S–H stretches of the sulfonium ion with 2 quanta

In the sulfonium ion (SMILES [SH3+]), take 3 S–H bonds that share their S atom, and no other motion. With Δrᵢ a bond's extension and Morse parameters a = 1.73 Å⁻¹, let xᵢ = aᵢΔrᵢ ∈ ℝ, pᵢ = −i∂/∂xᵢ and yᵢ = 1 − exp(−xᵢ). Masses, angles and B3LYP/def2-TZVPP force constants, rounded, give in cm⁻¹

H = 51.6(p₁² + p₂² + p₃²) − 0.24(p₁p₂ + p₁p₃ + p₂p₃) + 32900(y₁² + y₂² + y₃²) + 150(y₁y₂ + y₁y₃ + y₂y₃).

With eigenvalues E₀ ≤ E₁ ≤ … counted by multiplicity, enclose the cluster E₄ to E₉, in which the bonds share 2 quanta. All claims are about this model, not about experiment.

Bounds, including derived ones and the highest Ritz value, are rounded outwards (lower ones down, upper ones up), and the fraction paid for each cross term is rounded up. Percentages come from the printed numbers.

Uncoupled, the Morse levels are 2605.870(v + ½) − 51.6(v + ½)². In products of those states the cluster's diagonal energies are 8772.9 for |200⟩, |020⟩, |002⟩; 8876.3 for |110⟩, |101⟩, |011⟩. Moving one quantum gives elements such as ⟨200|H|110⟩ = −0.1; for harmonic bonds 1 and 2 with a single quantum it would be −0.12·25.25 + 75/25.25 = −0.1, where 25.25 is √(32900/51.6). The eigenvalues of this block are the usual local-mode estimate, and are not bounds.

To count levels, pay for each cross term out of its two squares (2|ab| ≤ a² + b²). That leaves 0.994 of the pᵢ² terms and 0.994 of the yᵢ² terms, so H is at least a sum of Morse oscillators with levels 2590.235(v + ½) − 51.2904(v + ½)². It gives E₄ ≥ 8719.6, which is 53.2 too low. But it has just 10 states with at most 2 quanta, and the lowest of the others, |003⟩, proves E₁₀ ≥ 11002.1.

That is 2126 above the highest Ritz value in those 10 products, 8876.39, so Temple's inequality, with that Ritz vector's variance, gives E₉ ≥ 8876.28. For the other levels it would divide by spacings inside the cluster. Lehmann's method needs only the outer gap: if (H − λ)(H − 11002.1) is negative on a j-dimensional space, then E_(10−j) > λ. The table gives the distance between Lehmann's and Ritz's bounds before rounding (but with their floating-point margins), for three levels and for the widest in the cluster, which is also given relative to the cluster's spread of 104.

quanta in the basis | functions | E₀ | E₄ | E₉ | widest | widest/spread | time
≤ 2 | 10 | 0.0012 | 0.11 | 0.10 | 0.19 | 0.18% | 50 ms
≤ 4 | 35 | 8.5×10⁻⁶ | 0.013 | 0.011 | 0.020 | 0.019% | 70 ms
≤ 6 | 84 | 1.8×10⁻⁷ | 0.00020 | 0.00014 | 0.00022 | 0.00021% | 100 ms
≤ 8 | 165 | 1.1×10⁻⁷ | 4.7×10⁻⁶ | 2.8×10⁻⁶ | 4.7×10⁻⁶ | 4.5×10⁻⁶% | 500 ms

The best enclosures are 3870.26090 ≤ E₀ ≤ 3870.26091 and the following. The last column is the Ritz state's weight on products with all quanta in one bond, uncertified.

level | enclosure | block's eigenvalue | which is | weight
E₄ | [8772.83796, 8772.83797] | 8772.8883 | too high | 1.00
E₅, E₆ | [8772.84540, 8772.84541] | 8772.8952 | too high | 1.00
E₇ | [8876.15318, 8876.15319] | 8876.2159 | too high | 3×10⁻⁶
E₈, E₉ | [8876.34128, 8876.34130] | 8876.3846 | too high | 7×10⁻⁷

The same calculation encloses the lower clusters. The lowest 3 levels of a cluster span [0.18883, 0.18885] with 1 quantum and [0.007430, 0.007450] with 2. So for these S–H bonds the span provably shrinks from 1 to 2 quanta.

Gaps and ratios use the printed bounds unless stated. Intermediate decimals and uncertified values are each rounded from full precision.